Five electrons on a sphere

Five electrons move on a continuous sphere of radius R = 0.1 bohr. In units of R and ħ²/mR², and with angular momenta l, H = Σ½lᵢ² + ΣV over ten pairs, with V = 0.1/r along the chord r. E is the lowest level of symmetry ²Gᵉ.

Bounds are rounded outwards (lower ones down, upper ones up). Gaps come from the printed numbers.

Shells l = 0, 1, 2, 3, … have energies 0, 1, 3, 6, … This symmetry first occurs in the configuration s²p²d, and has 1, 1, 7, 5, 6, 10, 21, … multiplets at kinetic energies 5, 7, 8, 9, 10, 11, 12, … So r ≤ 2 gives E ≥ 5 + 10 × 0.05 = 5.5.

In Legendre polynomials 1/r = ΣPₖ and r = 4/3 − (4/5)P₁ − (4/21)P₂ − (4/45)P₃ − … By exchange symmetry and angular momentum J, that state and the first of some other symmetries have these numbers of pairs.
pair | J | ⟨1/r⟩ = ⟨P₀⟩ + ⟨P₁⟩ + … | ⟨r⟩ | ²Gᵉ | ⁴Fᵉ | ⁴Dᵉ | ⁴G°
s², symmetric | 0 | 1 | 4/3 | 1 | 1 | 1 | 0
sp, antisymmetric | 1 | 1 − 1/3 = 2/3 | 8/5 | 3 | 3 | 3 | 5/2
sp, symmetric | 1 | 1 + 1/3 = 4/3 | 16/15 | 1 | 1 | 1 | 1/2
sd, antisymmetric | 2 | 1 + 0 − 1/5 = 4/5 | 48/35 | 3/2 | 3/2 | 3/2 | 1
sd, symmetric | 2 | 1 + 0 + 1/5 = 6/5 | 136/105 | 1/2 | 1/2 | 1/2 | 0
p², antisymmetric | 1 | 1 + 0 − 1/5 = 4/5 | 48/35 | 0 | 1 | 1 | 3/2
p², symmetric | 2 | 1 + 0 + 1/25 = 26/25 | 232/175 | 1 | 0 | 0 | 3/2
pd, antisymmetric | 1 | 1 − 1/15 + 1/5 − 9/35 = 92/105 | 48/35 | 0 | 0 | 9/10 | 0
pd, antisymmetric | 2 | 1 + 1/5 − 1/5 − 3/35 = 32/35 | 128/105 | 0 | 2/3 | 1/6 | 2/3
pd, antisymmetric | 3 | 1 − 2/5 + 2/35 − 3/245 = 158/245 | 1208/735 | 3/2 | 4/3 | 14/15 | 11/6
pd, symmetric | 3 | 1 + 2/5 + 2/35 + 3/245 = 72/49 | 736/735 | 1/2 | 0 | 0 | 1/2
For ²Gᵉ, first order is 5 + 0.1 × (1.0000 + 2.0000 + 1.3333 + 1.2000 + 0.6000 + 1.0400 + 0.9673 + 0.7347), so E ≤ 5.888. Bazley's V ≥ Π(ΠV⁻¹Π)⁻¹Π, with Π projecting on this configuration, puts 1/⟨r⟩ for ⟨1/r⟩, giving 5 + 0.1 × (0.7500 + 1.8750 + 0.9375 + 1.0938 + 0.3860 + 0.7543 + 0.9127 + 0.4993) ≈ 5.721. The untouched levels start at 7, so E ≥ 5.720.

Projecting V + c on all products under a kinetic cut leaves the others above cut − 10c. For example 1/(V + 1.6) ≈ 0.590 − 0.0297P₁ − 0.0262P₂ − 0.0235P₃ − … Against Rayleigh–Ritz there, relative to the Coulomb shift 0.883:
cut | multiplets | c | lower | upper | gap | time
8 | 2 | 0.2 | 5.807 | 5.887 | 9.1% | 9 ms
10 | 14 | 0.4 | 5.836 | 5.885 | 5.5% | 40 ms
12 | 30 | 0.6 | 5.847 | 5.884 | 4.2% | 70 ms
15 | 94 | 0.9 | 5.855 | 5.883 | 3.2% | 0.19 s
18 | 220 | 1.2 | 5.860 | 5.883 | 2.6% | 0.47 s
22 | 472 | 1.6 | 5.864 | 5.883 | 2.2% | 1.9 s
At the last cut c = 0 would give 5.835. Altogether 5.864 ≤ E ≤ 5.883. In the trial state's main configurations, the projected (and trial) state has weight 0.999 (0.999) in s²p²d, and its pairs average P₁ ≈ −0.112 (−0.112), P₂ ≈ −0.008 (−0.008) and P₃ ≈ −0.002 (−0.003).

The same method encloses those other symmetries' lowest levels.
symmetry | first in | first order | lowest level | against E
⁴Fᵉ | s²p²d | 5 + 0.1 × (1.0000 + 2.0000 + 1.3333 + 1.2000 + 0.6000 + 0.8000 + 0.6095 + 0.8599) ≈ 5.840 | [5.822, 5.837] | 0.027 to 0.061 below
⁴Dᵉ | s²p²d | 5 + 0.1 × (1.0000 + 2.0000 + 1.3333 + 1.2000 + 0.6000 + 0.8000 + 0.7886 + 0.1524 + 0.6019) ≈ 5.848 | [5.829, 5.844] | 0.020 to 0.054 below
⁴G° | sp³d | 6 + 0.1 × (1.6667 + 0.6667 + 0.8000 + 1.2000 + 1.5600 + 0.6095 + 1.1823 + 0.7347) ≈ 6.842 | [6.824, 6.838] | 0.941 to 0.974 above